Two-mode Dicke model of 10 + 1 qubits with a direct dipole coupling

Qubits with Pauli matrices X, Y, Z form groups of N = 10 and 1, and Σₛ sums over group s. They couple to two untruncated modes through q = a + a†, q′ = b + b† and yₛ = ΣₛXᵢ/√Nₛ. In units of a's quantum,
H = a†a + 2.25b†b + 0.5Σ₁Zᵢ + Σ₂Zᵢ + 0.5qy₁ + 0.3qy₂ − 0.3q′y₁ + 0.4q′y₂ + 0.25y₁y₂.
Enclose the ground energy E over all spin sectors, and ⟨q²⟩.

Bounds are rounded outwards (lower ones down, upper ones up), and product states' energies are rounded up. Gaps come from the printed numbers.

With |A|² = A†A, a†a = |a − a†|²/4 + q²/4 − 1/2, so the commuting coordinates x = (q, q′, y₁, y₂) have the potential xᵀKx/4, with K = [1, 0, 1, 0.6; 0, 2.25, −0.6, 0.8; 1, −0.6, 0, 0.5; 0.6, 0.8, 0.5, 0]. The qubits' splittings are Δ = 1, 2. If each group were an oscillator (Holstein–Primakoff), the squared frequencies would be the eigenvalues of diag(1, 2.25, 1, 2)(K + diag(0, 0, 1, 2)), so z⁴ − 11.0625z³ + 33.465z² − 22.33375z − 2.32605 = 0 and z ≈ −0.0913, 1.08, 3.71, 6.37. A negative root means that ⟨X⟩ = 0 is unstable at large N, so there is no estimate. A product state with ⟨X⟩ = 0.518, −0.135, and each mode in its best Gaussian state, gives E ≤ −6.061. Ritz's method on 10912 permutation-symmetric states about ⟨X⟩ = 0 gives E ≤ −6.355, a gain of C ≈ 0.294.

From below, subtract |A|²/4 for one operator A on each mode and each qubit, as if the ground state were a Gaussian in x.
For a: A = (a − a†) + 0.801q + 0.014q′ + 0.662y₁ + 0.188y₂. Its commutator leaves (0.801 − 1)/2 = −0.0995.
For b: A = 1.5(b − b†) + 0.021q + 1.463q′ − 0.359y₁ + 0.304y₂. Its commutator leaves (2.1945 − 2.25)/2 = −0.02775.
For a qubit of group 1: A = −icY + 1.102(X − y₁/√10) + (0.545q − 0.197q′ + 0.762y₁ + 0.158y₂)/√10. Its own X has the weight 1.102 + (0.762 − 1.102)/10 = 1.068, so c = 1/1.068 ≈ 0.93633 makes the commutator supply 0.5Z. In the sum over the group, Σ(X − y/√N)² = N − y² and its cross terms cancel, so the group costs 10(c² + 1.102²)/4 ≤ 5.228.
For the single qubit: A = −icY + 0.246q + 0.265q′ + 0.251y₁ + 1.451y₂, with c = 2/1.451. Adding 1.504²(y₂² − 1)/4 = 0 makes its cost (c² + 1.504²)/4 ≤ 1.041.
Let W's rows be the linear forms in x that end each A. What is left of K is
K + diag(0, 0, 1.102², 1.504²) − WᵀW = [0.000417, 0.000238, 0.000241, −0.000028; 0.000238, 0.000401, −0.000452, −0.000773; 0.000241, −0.000452, 0.003634, 0.000083; −0.000028, −0.000773, 0.000083, 0.003891].
That is positive semidefinite, with the nonzero pivots 4.2e-4, 2.7e-4, 0.0022, 5.8e-4, so E ≥ −0.0995 − 0.02775 − 5.228 − 1.041 = −6.39625.

With more digits, and with parts of W left out:
restriction | lower bound | gap/C | time
no x in the modes' A (adiabatic) | −7.703 | 4.6 | 10 ms
W diagonal | −7.795 | 4.9 | 10 ms
no q or q′ in the qubits' A | −6.619 | 0.90 | 10 ms
no y in the modes' A | −6.715 | 1.2 | 10 ms
no restriction | −6.392 | 0.13 | 10 ms

Re-optimized squares give H + 0.05q² ≥ −6.264 and H − 0.05q² ≥ −6.666. Subtracting E ≤ −6.355 and dividing shows 1.82 ≤ ⟨q²⟩ ≤ 6.22 in the ground state, where a's vacuum has 1.

With one thing changed, and C taken afresh in each row:
change | product state's ⟨X⟩ | its energy | oscillator estimate | E | gap/C
mode–qubit couplings × 0.25 | 0, 0 | −6.00000 | −6.03567 | [−6.03501, −6.03473] | 0.0081
× 0.5 | 0, 0 | −6.00000 | −6.08118 | [−6.07924, −6.07855] | 0.0088
× 0.75 | 0, 0 | −6.0000 | −6.1765 | [−6.1682, −6.1653] | 0.018
× 1.5 | 0.929, 0.732 | −8.755 | unstable | [−9.021, −8.859] | 1.6
× 2 | 0.979, 0.943 | −14.570 | unstable | [−14.733, −14.598] | 4.8
each N × 4 | 0.518, −0.135 | −24.245 | unstable | [−24.601, −24.506] | 0.36
each N × 20 | 0.518, −0.135 | −121.227 | unstable | [−121.590, −121.456] | 0.59